A massless particle in a potential that changes its power in two dimensions: local-energy bounds for a nonlocal operator

In the continuum in two dimensions (ħ = c = 1), H = |p| + V(r), where |p| = √(−∇²) and V = 4r√(1 + r). Bound the lowest level E for m = 0, |m| = 1 and |m| = 3. Gaps are relative to the kinetic energy.

Bounds are rounded outwards (lower ones down, upper ones up). Gaps come from the printed numbers.

Dividing out r^|m| turns each sector into the radial problem in D = 2 + 2|m| dimensions. The kernel of |p| is negative off the diagonal, so Barta's inequality survives: E ≥ inf L, with L = V + (|p|ψ)/ψ, for any positive ψ. Take ψ = z^h Q(z), with z = a²/(a² + r²), h = (D + 1)/2 and a polynomial Q. Since z^h is the Poisson kernel, |p| acts on it by a derivative in a, and further derivatives give |p|z^(h+j) = z^h Tⱼ(z)/a, with T₀ = 2hz − 1 and Tⱼ₊₁ = Tⱼ + [Tⱼ/2 − (1 − z)(hTⱼ + zTⱼ′)]/(h + j). For each number of terms, a is chosen anew and linear programs choose Q, which is rounded to integers, and interval arithmetic proves each infimum. The tables show L at a few radii, the Ritz upper bound from the same functions, and the gap between the two bounds.

For m = 0, D = 2, and the recursion starts with T₀ = −1 + 3z, T₁ = −1/3 − 2z + 5z², T₂ = −1/5 − 3z/5 − 3z² + 7z³ and T₃ = −1/7 − 12z/35 − 6z²/7 − 4z³ + 9z⁴.
- a = 0.5 and Q = 1 give L = V + (−2 + 6z) ≥ 3.44, tightest at r ≈ 0.52. This ψ has ⟨|p|⟩ = 2 and ⟨V⟩ ≈ 1.9891.
- a = 0.6 and Q = 3 + z give L = V + (−50 + 105z + 75z²)/(9Q) ≥ 3.61, tightest at r ≈ 0 and 0.48.
- a = 0.4 and Q = 29 − 30z + 12z² give L = V + (−107 + 699z − 930z² + 420z³)/(2Q) ≥ 3.71, tightest at r ≈ 0, 0.22 and 0.45.
- a = 0.6 and Q = 1 + 8462z − 10063z² + 4331z³ give L = V + (−149917 − 1298652z + 7222605z² − 9215325z³ + 4092795z⁴)/(63Q) ≥ 3.786, tightest at r ≈ 0 and 0.41.
- a = 0.5 and Q = 1 + 11174z − 27411z² + 33159z³ − 21136z⁴ + 5746z⁵ give L ≥ 3.83, tightest at r ≈ 0, 0.25 and 0.57.
terms | L(0.06) | L(0.2) | L(0.4) | L(0.8) | L(2) | lower | upper | gap | lower bound's time
1 | 4.16 | 4.05 | 3.55 | 3.98 | 12.21 | 3.44 | 3.990 | 26% | 7 ms
2 | 3.80 | 3.87 | 3.66 | 4.21 | 12.39 | 3.61 | 3.929 | 15% | 0.2 s
3 | 3.84 | 3.72 | 3.73 | 4.27 | 12.39 | 3.71 | 3.939 | 11% | 0.2 s
4 | 3.946 | 3.895 | 3.787 | 3.946 | 8.522 | 3.786 | 3.8721 | 4.1% | 0.3 s
6 | 3.949 | 3.839 | 3.839 | 3.921 | 8.294 | 3.83 | 3.8716 | 2.0% | 0.4 s
With up to eight terms Ritz reaches 3.8711, which leaves a gap of 2.0% of the kinetic energy, itself about 2.08.

For |m| = 1, D = 4, and the recursion starts with T₀ = −1 + 5z, T₁ = −1/5 − 2z + 7z², T₂ = −3/35 − 3z/7 − 3z² + 9z³ and T₃ = −1/21 − 4z/21 − 2z²/3 − 4z³ + 11z⁴.
- a = 0.6 and Q = 1 give L = V + (−5 + 25z)/3 ≥ 5.5, tightest at r ≈ 0.66. This ψ has ⟨|p|⟩ = 10/3 and ⟨V⟩ ≈ 2.7334.
- a = 0.8 and Q = 1 + 3z give L = V + (−8 − 5z + 105z²)/(4Q) ≥ 5.75, tightest at r ≈ 0 and 0.64.
- a = 0.5 and Q = 18 − 25z + 11z² give L = V + (−976 + 9470z − 14560z² + 6930z³)/(35Q) ≥ 5.81, tightest at r ≈ 0.26 and 0.63.
- a = 0.6 and Q = 3 + 22z − 40z² + 20z³ give L = V + (−517 − 1645z + 27370z² − 46200z³ + 23100z⁴)/(63Q) ≥ 5.863, tightest at r ≈ 0.72.
- a = 0.8 and Q = 1 − 13z + 381z² − 617z³ + 350z⁴ − 47z⁵ give L ≥ 5.937, tightest at r ≈ 0.43 and 0.83.
terms | L(0.1) | L(0.3) | L(0.6) | L(1.2) | L(3) | lower | upper | gap | lower bound's time
1 | 6.86 | 6.37 | 5.54 | 7.12 | 22.65 | 5.5 | 6.067 | 18% | 7 ms
2 | 6.04 | 6.07 | 5.76 | 7.17 | 22.36 | 5.75 | 5.992 | 7.5% | 0.2 s
3 | 6.15 | 5.84 | 5.82 | 7.37 | 22.80 | 5.81 | 6.032 | 6.9% | 0.3 s
4 | 6.630 | 5.885 | 5.897 | 6.896 | 21.73 | 5.863 | 5.974 | 3.4% | 0.3 s
6 | 6.161 | 5.992 | 5.953 | 6.164 | 10.947 | 5.937 | 5.9710 | 1.0% | 0.5 s
With up to eight terms Ritz reaches 5.9709, which leaves a gap of 1.0% of the kinetic energy, itself about 3.24.

For |m| = 3, D = 8, and the recursion starts with T₀ = −1 + 9z, T₁ = −1/9 − 2z + 11z², T₂ = −1/33 − 3z/11 − 3z² + 13z³ and T₃ = −5/429 − 12z/143 − 6z²/13 − 4z³ + 15z⁴.
- a = 0.8 and Q = 1 give L = V + (−5 + 45z)/4 ≥ 8.65, tightest at r ≈ 0.84. This ψ has ⟨|p|⟩ = 5 and ⟨V⟩ ≈ 4.0775.
- a = 1 and Q = 1 + 3986z give L = V + (−3995 − 71667z + 394614z²)/(9Q) ≥ 8.81, tightest at r ≈ 0.82.
- a = 0.8 and Q = 1 + 14926z − 26123z² + 12879z³ give L = V + (−6550465 − 153148500z + 1522590795z² − 2516825025z³ + 1243145475z⁴)/(5148Q) ≥ 8.92, tightest at r ≈ 0.46 and 0.84.
- a = 1 and Q = 41 − 521z + 2347z² − 3276z³ + 1835z⁴ − 305z⁵ give L ≥ 8.9862, tightest at r ≈ 0.59 and 0.98.
- With three terms the search removed under 15% of the error, so no bound is listed.
terms | L(0.15) | L(0.4) | L(0.8) | L(2) | L(4) | lower | upper | gap | lower bound's time
1 | 10.26 | 9.64 | 8.67 | 14.16 | 34.96 | 8.65 | 9.078 | 8.6% | 7 ms
2 | 9.29 | 9.25 | 8.82 | 13.50 | 32.55 | 8.81 | 9.011 | 4.1% | 0.2 s
4 | 10.061 | 8.945 | 8.923 | 13.265 | 32.04 | 8.92 | 8.9986 | 1.6% | 0.4 s
6 | 9.272 | 9.0454 | 8.9914 | 9.534 | 35.83 | 8.9862 | 8.9970 | 0.22% | 0.6 s
With up to eight terms Ritz reaches 8.9970, which leaves a gap of 0.22% of the kinetic energy, itself about 4.95.

The step from m = 0 to |m| = 1 is between 2.065 and 2.141.